Solvable potentials from below for a sextic potential in two dimensions

(a) A particle in two dimensions has H = −∇² + V with V = r⁶/2 + r⁴ + 9r² (ħ²/2m = 1). E₀ < E₁ < … are its levels with angular momentum ℓ = 1. Bound the first levels from below, each by its own solvable potential, and enclose the spacing E₁ − E₀.
(b) As in (a), with V = r⁶/2 + 4r⁴ + 9r².

Bounds are rounded outwards (lower ones down, upper ones up). Percentages and bounds on E₁ − E₀ come from the rounded numbers as printed.

(a) Writing ψ = re^(iθ)f(r) makes f a radial function in 4 dimensions, with ∇²f = f″ + 3f′/r and weight r³.

By the min–max principle, V ≥ V₀ + C everywhere puts each level at least C above the matching level of V₀. The best V₀ can differ for each n.

Level n = 0. The harmonic potential V₀ = 100r²/9 has levels eₙ = (10/3)(4n + 4). Since
  V − V₀ + 5/6 = r⁶/2 + r⁴ − 19r²/9 + 5/6 = (r² − 2/3)²(r²/2 + 3/2) + (1/6)(r² − 1)² ≥ 0
min–max gives E₀ ≥ 40/3 − 5/6 = 25/2.

Level n = 1. The harmonic potential V₀ = 49r²/4 has levels eₙ = (7/2)(4n + 4). Since
  V − V₀ + 15/8 = r⁶/2 + r⁴ − 13r²/4 + 15/8 = (r² − 1)²(r²/2 + 15/8) + r⁴/8 ≥ 0
min–max gives E₁ ≥ 28 − 15/8 = 209/8.

Level n = 2. The harmonic potential V₀ = 16r² has levels eₙ = 4(4n + 4). Since
  V − V₀ + 33/5 = r⁶/2 + r⁴ − 7r² + 33/5 = (r² − 8/5)²(r²/2 + 51/20) + (1/20)(r² − 6/5)² ≥ 0
min–max gives E₂ ≥ 48 − 33/5 = 207/5.

Upper bounds. The eigenvalues of H on any two-dimensional subspace, its Ritz values, lie above E₀ and E₁ in turn. Take φ = e^(−2r²) and the orthogonal χ = (r² − 1/2)φ. Matrix elements are taken as (g, Hh) = ∫(g′h′ + Vgh). Averaging over the normalized φ², ⟨rⁿ⁺²⟩/⟨rⁿ⟩ = (n + 4)/8, so ⟨r²⟩ = 1/2, ⟨r⁴⟩ = 3/8, ⟨r⁶⟩ = 3/8, ⟨r⁸⟩ = 15/32 and ⟨r¹⁰⟩ = 45/64. Then
  (φ, Hφ) = ⟨r⁶/2 + r⁴ + 25r²⟩ = 3/16 + 3/8 + 25/2 = 209/16
  (φ, Hχ) = ⟨r⁸/2 + 3r⁶/4 + 49r⁴/2 − 41r²/2⟩ = 15/64 + 9/32 + 147/16 − 41/4 = −35/64
  (χ, Hχ) = ⟨r¹⁰/2 + r⁸/2 + 193r⁶/8 − 163r⁴/4 + 73r²/4⟩ = 45/128 + 15/64 + 579/64 − 489/32 + 73/8 = 445/128
  ‖χ‖² = ⟨r⁴ − r² + 1/4⟩ = 3/8 − 1/2 + 1/4 = 1/8
The Ritz values solve (E − 209/16)(E − 445/16) = 1225/512, so E₀ ≤ 327/16 − √((59/8)² + 1225/512) < 12.91 and E₁ ≤ 327/16 + √((59/8)² + 1225/512) < 27.98.

So 12.50 ≤ E₀ ≤ 12.91 and 26.12 ≤ E₁ ≤ 27.98, which gives 13.21 ≤ E₁ − E₀ ≤ 15.48. Numerically (not certified) the levels are 12.895, 27.830 and 44.833, so the lower bounds 12.50, 26.12 and 41.40 miss by 2.6%, 11% and 23% of the first spacing.

(b) Level n = 0. The harmonic potential V₀ = 121r²/9 has levels eₙ = (11/3)(4n + 4). Since
  V − V₀ + 7/6 = r⁶/2 + 4r⁴ − 40r²/9 + 7/6 = (r² − 1/2)²(r²/2 + 623/144) + (25/144)(r² − 7/10)² ≥ 0
min–max gives E₀ ≥ 44/3 − 7/6 = 27/2.

Level n = 1. The harmonic potential V₀ = 16r² has levels eₙ = 4(4n + 4). Since
  V − V₀ + 17/6 = r⁶/2 + 4r⁴ − 7r² + 17/6 = (r² − 2/3)²(r²/2 + 59/30) + (27/10)(r² − 23/27)² ≥ 0
min–max gives E₁ ≥ 32 − 17/6 = 175/6.

Level n = 2. The harmonic potential V₀ = 25r² has levels eₙ = 5(4n + 4). Since
  V − V₀ + 40/3 = r⁶/2 + 4r⁴ − 16r² + 40/3 = (r² − 8/5)²(r²/2 + 4/5) + (24/5)(r² − 23/15)² ≥ 0
min–max gives E₂ ≥ 60 − 40/3 = 140/3.

Upper bounds. Take φ = e^(−9r²/4) and the orthogonal χ = (r² − 4/9)φ. Averaging over the normalized φ², ⟨rⁿ⁺²⟩/⟨rⁿ⟩ = (n + 4)/9, so ⟨r²⟩ = 4/9, ⟨r⁴⟩ = 8/27, ⟨r⁶⟩ = 64/243, ⟨r⁸⟩ = 640/2187 and ⟨r¹⁰⟩ = 2560/6561. Then
  (φ, Hφ) = ⟨r⁶/2 + 4r⁴ + 117r²/4⟩ = 32/243 + 32/27 + 13 = 3479/243
  (φ, Hχ) = ⟨r⁸/2 + 34r⁶/9 + 989r⁴/36 − 22r²⟩ = 320/2187 + 2176/2187 + 1978/243 − 88/9 = −362/729
  (χ, Hχ) = ⟨r¹⁰/2 + 32r⁸/9 + 8357r⁶/324 − 3500r⁴/81 + 160r²/9⟩ = 1280/6561 + 20480/19683 + 133712/19683 − 28000/2187 + 640/81 = 61552/19683
  ‖χ‖² = ⟨r⁴ − 8r²/9 + 16/81⟩ = 8/27 − 32/81 + 16/81 = 8/81
The Ritz values solve (E − 3479/243)(E − 7694/243) = 32761/13122, so E₀ ≤ 11173/486 − √((1405/162)² + 32761/13122) < 14.18 and E₁ ≤ 11173/486 + √((1405/162)² + 32761/13122) < 31.81.

So 13.50 ≤ E₀ ≤ 14.18 and 29.16 ≤ E₁ ≤ 31.81, which gives 14.98 ≤ E₁ − E₀ ≤ 18.31. Numerically (not certified) the levels are 14.152, 31.662 and 51.732, so the lower bounds 13.50, 29.16 and 46.66 miss by 3.7%, 14% and 29% of the first spacing.